Casimir inequalities for the spin-(1, 1, 3/2, ½) Heisenberg AB₃ chain

Each cell n ∈ ℤ has spins aₙ, bₙ, cₙ and dₙ of lengths 1, 1, 3/2 and ½ (ħ = 1), and

H = Σₙ [aₙ·bₙ + aₙ·cₙ + aₙ·dₙ + bₙ·aₙ₊₁ + cₙ·aₙ₊₁ + dₙ·aₙ₊₁].

Bound the ground-state energy per cell, e, in exact rationals by adding angular momenta.

Bounds and percentage ranges are rounded outwards (lower ends down, upper ends up), but a fraction's decimal after ≈ is rounded to the nearest. The gap and percentages come from the printed bounds.

Averaged over n, let x = ⟨aₙ·bₙ + bₙ·aₙ₊₁⟩/2, y = ⟨aₙ·cₙ + cₙ·aₙ₊₁⟩/2 and z = ⟨aₙ·dₙ + dₙ·aₙ₊₁⟩/2, so that e = 2x + 2y + 2z. A block here is two groups of spins, with one coupling inside each and one between them. The pairs in a group of total length A add up to [A(A + 1) − Σs(s + 1)]/2, and groups of lengths A ≥ B have a scalar product in [−B(A + 1), AB]. A block's lowest level, averaged over its images under the lattice's symmetries, is a linear inequality on the means, and a linear program combines these.

Single bonds give x ≥ −2, y ≥ −5/2 and z ≥ −1, so e ≥ −4 − 5 − 2 = −11.

Blocks of three spins:
- a₁·(b₁ + c₁) ≥ −1×(5/2 + 1), so x + y ≥ −7/2 (the last optimum had −9/2).
- d₁·(a₁ + a₂) ≥ −½×(2 + 1), so z ≥ −3/4 (was −1).
Then e = 2(x + y) + 2z ≥ −7 − 3/2 = −17/2 = −8.5. An optimal point is x = −3/2, y = −2, z = −3/4.

Blocks of four spins:
- a₂·(b₁ + c₁ + b₂) ≥ −1×(7/2 + 1), so 2x + y ≥ −9/2 (was −5).
- a₂·(c₁ + b₂ + c₂) ≥ −1×(4 + 1), so x + 2y ≥ −5 (was −11/2).
Then e = (2/3)(2x + y) + (2/3)(x + 2y) + 2z ≥ −3 − 10/3 − 3/2 = −47/6 ≈ −7.8333. An optimal point is x = −4/3, y = −11/6, z = −3/4.

Blocks of five spins:
- a₂·(b₁ + c₁ + b₂ + c₂) ≥ −1×(5 + 1), so x + y ≥ −3 (was −19/6).
Then e = 2(x + y) + 2z ≥ −6 − 3/2 = −15/2 = −7.5. An optimal point is x = −5/4, y = −7/4, z = −3/4.

Blocks of six spins:
- a₂·(b₁ + c₁ + d₁ + b₂ + c₂) ≥ −1×(11/2 + 1), so 2x + 2y + z ≥ −13/2 (was −27/4).
- a₂·(c₁ + d₁ + b₂ + c₂ + d₂) ≥ −1×(5 + 1), so x + 2y + 2z ≥ −6 (was −25/4).
- a₂·(b₁ + c₁ + d₁ + b₂ + d₂) ≥ −1×(9/2 + 1), so 2x + y + 2z ≥ −11/2 (was −23/4).
Then e = (2/5)(2x + 2y + z) + (2/5)(x + 2y + 2z) + (2/5)(2x + y + 2z) ≥ −13/5 − 12/5 − 11/5 = −36/5 = −7.2. An optimal point is x = −6/5, y = −17/10, z = −7/10.

All two-group blocks of up to six among seven consecutive spins (ordered a₁, b₁, c₁, d₁, a₂, …), with 17 unknowns, stay at −36/5.

From above, take products of blocks in which two groups at full length are coupled to their least total spin. The projection theorem gives the moments, and a bond between blocks has their product. Periods of 1 and 2 cells were searched.
- Single spins, repeated every cell: point a₁ up and b₁, c₁, d₁ down. Then x = −1, y = −3/2 and z = −1/2, so e ≤ −6.
- Pairs: nothing lower was found.
- Up to five spins, repeated every two cells: couple b₁ + c₁ + b₂ + c₂ (spin 5) with a₂ to total spin 4, pointing down, so that, for example, ⟨b₁·a₂⟩ = −6/5, ⟨c₁·a₂⟩ = −9/5, ⟨bᶻ₁⟩ = −24/25, ⟨cᶻ₁⟩ = −36/25 and ⟨aᶻ₂⟩ = 4/5; point a₁ up and d₁, d₂ down. Then x = (−2×24/25 − 2×6/5)/4 = −27/25, y = (−2×36/25 − 2×9/5)/4 = −81/50 and z = (−2×2/5 − 2×1/2)/4 = −9/20, so e ≤ −63/10 = −6.3.

Numerically, weighted clusters of 9 spins certify e ≥ −7.000 (0.2 s for the best cluster tried), and a matrix-product state of bond dimension 32 certifies e ≤ −6.926 (1 s). The gap between the rational bounds −36/5 and −63/10 is 0.900, about 13% of |e| ≈ 6.926. By the numerical bounds, the rational lower bound's own error is 22 to 31% of that gap.

The matrix-product state has x = −1.154, y = −1.732 and z = −0.577 (uncertified). Its excess over −36/5, which includes its own error, is the sum of each inequality's slack times its multiplier:

inequality | slack | multiplier | product
2x + 2y + z ≥ −13/2 | 0.151 | 2/5 | 0.060
x + 2y + 2z ≥ −6 | 0.228 | 2/5 | 0.091
2x + y + 2z ≥ −11/2 | 0.306 | 2/5 | 0.122

These products, from the rounded means, add up to 0.273.

With coupling J on the z bonds, e = 2x + 2y + 2Jz. The inequalities above give:

J | optimal x, y, z | e ≥
0 to 1/2 | −1, −2, −1/2 | −6 − J
1/2 to 4/3 | −6/5, −17/10, −7/10 | −29/5 − (7/5)J
4/3 to 4 | −7/6, −5/3, −3/4 | −17/3 − (3/2)J